How low can the lattice energy of rigid-ion CsMgCl₃ be, over all crystal structures?

Ions are modelled as classical hard spheres with central point charges: Cs⁺ of radius 1.7 Å, Mg²⁺ of radius 0.7 Å and Cl⁻ of radius 1.8 Å. Two ions that don't overlap have the energy Z_i Z_j/r, with r in Å, so the unit is e²/(4πε₀ Å), about 14.4 eV. The radii only define a model, which needn't reproduce a real compound. Bound E₀, the infimum of the Ewald energy per formula unit over all periodic arrangements with the composition CsMgCl₃, at any density and with any cell.

Bounds are rounded outwards (lower ones down, upper ones up), and the separate crystals' energies up. Gaps come from the printed bounds, as does the final percentage saved, which is rounded up.

Onsager spreads each charge over its ion's surface. By Newton's theorem no pair energy changes, and the total with the self-energies Z²/(2R) is a nonnegative field energy. So E₀ ≥ −(1/1.7 + 4/0.7 + 3/1.8)/2 ≈ −(0.5882 + 5.7143 + 1.6667)/2 ≥ −3.99. Shells of like sign may overlap, since that only lowers their repulsion. So the cations' shells can grow by δ if the anions' shrink by δ. The best δ solves 1/(1.7 + δ)² + 4/(0.7 + δ)² = 3/(1.8 − δ)², and δ = 0.66 gives E₀ ≥ −(1/2.36 + 4/1.36 + 3/1.14)/2 ≈ −(0.4237 + 2.9412 + 2.6316)/2 ≥ −2.999.

The contact distances are Cs–Cs 3.4, Cs–Mg 2.4, Cs–Cl 3.5, Mg–Mg 1.4, Mg–Cl 2.5, Cl–Cl 3.6, and the radius ratios are 0.94 and 0.39. Each structure type (or its antitype) below has its free parameters tuned within a range and is shrunk until ions touch. Only the nearest shells are listed.
type | Cl around Cs | Cl around Mg | touching, to 0.5% | volume (Å³) | E, at most
tilted perovskite (c/a = 2.45) | 3 at 3.53, 6 at 3.60 | 6 at 2.55, 12 at 5.64–5.65 | Cl–Cl | 132 | −2.431
cubic perovskite | 12 at 3.60, 24 at 6.24 | 6 at 2.55, 24 at 5.69 | Cl–Cl | 132 | −2.431
ilmenite (c/a = 3.5) | 6 at 3.50–3.51, 3 at 4.87 | 3 at 2.50, 3 at 2.94 | Cs–Cl, Mg–Cl, Cl–Cl | 174 | −2.277
BaNiO₃ (c/a = 0.8) | 12 at 3.67–3.70, 15 at 6.34–6.36 | 6 at 2.55, 6 at 4.88 | Cl–Cl | 140 | −2.255
The first is R-3c (hexagonal axes) with a = 7.196 and c/a = 2.451, Cs at (0, 0, 1/4), Mg at (0, 0, 0), Cl at (0.49, 0, 1/4). Separate crystals, CsCl (CsCl type, −0.5036) + MgCl₂ (rutile type, −1.8689), give −2.372.
The tilted perovskite type lies 0.568 above the better smearing bound. No shells overlap in it, so all of that is field energy.

More generally, replace each pair energy by a smooth h_ij(r) that is no larger beyond contact. If the matrix of Fourier transforms ĥ_ij(k) is positive semidefinite, the sum of h over all pairs and self-pairs is a sum of squares over k, so E₀ ≥ −[h_CsCs(0) + h_MgMg(0) + 3h_ClCl(0)]/2. A semidefinite program takes h_ij as a Gaussian-smoothed pair energy plus a polynomial in r² times a Gaussian, and interval arithmetic verifies it. Its dual is the relaxed optimum, a set of neighbour shells (uncertified, and counted only above 0.02 neighbours) that no crystal need have. Gaps are relative to the best lattice energy found.
method | Cl touching Cs | Cl touching Mg | h_CsCs(0), h_MgMg(0), h_ClCl(0) | lower bound | gap | seconds (per Gaussian width)
ionic radii | – | – | 0.588, 5.714, 0.556 | −3.99 | 64% | –
shifted radii | – | – | 0.4237, 2.9412, 0.8772 | −2.999 | 23% | –
degree 3 | 2.45 | 9.34 | 0.3759, 2.2443, 0.8855 | −2.639 | 8.6% | 0.6
degree 7 | 3.21 | 8.12 | 0.352, 2.162, 0.870 | −2.562 | 5.4% | 0.7
degree 15 | 3.46 | 7.95 | 0.351, 2.171, 0.862 | −2.554 | 5.1% | 1.5
degree 23 | 3.46 | 7.94 | 0.3506, 2.1713, 0.8614 | −2.554 | 5.1% | 2.6
So −2.554 ≤ E₀ ≤ −2.431.

nearest shells | relaxed optimum | tilted perovskite type
Cs around Cs | 0.8 at 8.92, 14.4 at 10.21 | 6 at 5.09, 12 at 7.20
Mg around Cs | 4.42 at 5.07, 7.77 at 7.87 | 8 at 4.41, 24 at 8.44
Cl around Cs | 3.46 at 3.50, 5.67 at 5.65 | 3 at 3.53, 6 at 3.60
Mg around Mg | 11.1 at 4.09, 1.56 at 4.98 | 6 at 5.09, 12 at 7.20
Cl around Mg | 7.94 at 2.50, 17.7 at 4.58 | 6 at 2.55, 12 at 5.64–5.65
Cl around Cl | 12.4 at 3.60, 9.9 at 5.41 | 8 at 3.60, 2 at 4.99
Without the hard cores between like charges, the bound falls to −2.682, and the optimum has Cl–Cl pairs at 2.99.

So forming CsMgCl₃ from the separate crystals above can save at most 7.7% of their lattice energy.